Energy bounds for the spin-½ Heisenberg chain with nickel-mean bonds

An infinite chain has spins Sₙ of length ½ (ħ = 1). A bond of type A adds −Sₙ·Sₙ₊₁ to H, and one of type B adds Sₙ·Sₙ₊₁. The letters are those of the infinite word that A → ABBB, B → A generates. Bound the ground-state energy per site, e.

Bounds are rounded outwards (lower ones down, upper ones up). Gaps come from the printed bounds.

The word begins ABBBAAAABBBABBBABBBABBBA. The letter counts transform by [[1, 1], [3, 0]], with leading eigenvalue (1 + √13)/2, so A and B have frequencies (−1 + √13)/6 and (7 − √13)/6. Counting longer words in the substituted ones gives theirs likewise. Share each term equally among the windows of three spins that hold it. H is the sum of the windows' operators, so e is at least the mean of their lowest levels.

bonds | frequency | operator | lowest level
AA | (−5 + 2√13)/9 | −0.5 S₁·S₂ − 0.5 S₂·S₃ | −0.25
AB | (7 − √13)/18 | −0.5 S₁·S₂ + 0.5 S₂·S₃ | −√3/4 ≈ −0.4330
BA | (7 − √13)/18 | 0.5 S₁·S₂ − 0.5 S₂·S₃ | −√3/4 ≈ −0.4330
BB | (7 − √13)/9 | 0.5 S₁·S₂ + 0.5 S₂·S₃ | −0.5

So e ≥ −0.4134.

On four spins equal shares give −0.4099. Shares may depend on the word, if they still add up along the chain. These optimized and rounded ones do better:

bonds | frequency | operator | lowest level
AAA | (−10 + 4√13)/27 | −0.2 S₁·S₂ − 0.6 S₂·S₃ − 0.2 S₃·S₄ | −0.25
AAB | (−5 + 2√13)/27 | −0.2 S₁·S₂ − 0.3 S₂·S₃ | −0.125
ABB | (7 − √13)/18 | −0.5 S₁·S₂ + 0.7 S₂·S₃ + 0.3 S₃·S₄ | −0.6222
BAA | (−5 + 2√13)/27 | −0.3 S₂·S₃ − 0.2 S₃·S₄ | −0.125
BAB | (31 − 7√13)/54 | 0 | 0
BBA | (7 − √13)/18 | 0.3 S₁·S₂ + 0.7 S₂·S₃ − 0.5 S₃·S₄ | −0.6222
BBB | (7 − √13)/18 | 0.3 S₁·S₂ + 0.4 S₂·S₃ + 0.3 S₃·S₄ | −(5 + 2√7)/20 ≈ −0.5146

So e ≥ −0.3932.

On five spins equal shares give −0.3980. These optimized and rounded ones do better:

bonds | frequency | operator | lowest level
AAAA | (−5 + 2√13)/27 | −0.5 S₂·S₃ − 0.5 S₃·S₄ | −0.25
AAAB | (−5 + 2√13)/27 | 0 | 0
AABB | (−5 + 2√13)/27 | −0.5 S₁·S₂ − 0.7 S₂·S₃ + 0.4 S₃·S₄ + 0.2 S₄·S₅ | −0.5720
ABBB | (7 − √13)/18 | −0.3 S₁·S₂ + 0.5 S₂·S₃ + 0.3 S₃·S₄ + 0.1 S₄·S₅ | −0.5175
BAAA | (−5 + 2√13)/27 | 0 | 0
BABB | (31 − 7√13)/54 | −0.2 S₂·S₃ + 0.4 S₃·S₄ + 0.2 S₄·S₅ | −0.3494
BBAA | (−5 + 2√13)/27 | 0.2 S₁·S₂ + 0.4 S₂·S₃ − 0.7 S₃·S₄ − 0.5 S₄·S₅ | −0.5720
BBAB | (31 − 7√13)/54 | 0.2 S₁·S₂ + 0.4 S₂·S₃ − 0.2 S₃·S₄ | −0.3494
BBBA | (7 − √13)/18 | 0.1 S₁·S₂ + 0.3 S₂·S₃ + 0.5 S₃·S₄ − 0.3 S₄·S₅ | −0.5175

So e ≥ −0.3839.

From above, cut the chain into blocks in symmetrized ground states, so that cut bonds average to zero. For example, open blocks have ground energies −0.250 for A, −0.750 for B, −0.750 for AAA, −1.105 for AAB, −1.202 for ABB, −1.573 for BAB and −1.616 for BBB. Optimized cuts give e ≤ −0.303 for blocks of up to 2 spins, −0.345 for 4, −0.350 for 6, −0.359 for 8, −0.361 for 10, −0.365 for 12 and −0.366 for 14. With up to six, the main blocks are BBBAB (21% of the spins), BABBB (21%) and BAAA (20%). After 8 substitutions A and B become blocks of 1159 and 508 spins that tile the chain with the frequencies of A and B. On them, matrix-product states of bond dimension 16 have energies of at most −433.05 and −190.85, so the mean energy over the mean length gives e ≤ −0.3743.

In the optimized lower bounds below, each window may pass to the next any operator on their common spins, which can beat the shares printed above. A gap is the distance to −0.3743, as a fraction of |e| ≈ 0.3743.

spins | words | equal shares | gap | optimized | gap | time
3 | 4 | −0.4134 | 10% | −0.4134 | 10% | 0.1 s
4 | 7 | −0.4099 | 9.5% | −0.390 | 4.2% | 0.3 s
5 | 9 | −0.3980 | 6.3% | −0.3814 | 1.9% | 0.6 s
6 | 10 | −0.396 | 5.8% | −0.3792 | 1.3% | 0.9 s
7 | 11 | −0.391 | 4.5% | −0.3780 | 0.99% | 1 s
8 | 13 | −0.390 | 4.2% | −0.3771 | 0.75% | 5 s

Hence −0.3771 ≤ e ≤ −0.3743. The lower bound comes from the optimized windows of eight spins in this table, by a separate certificate that is not printed.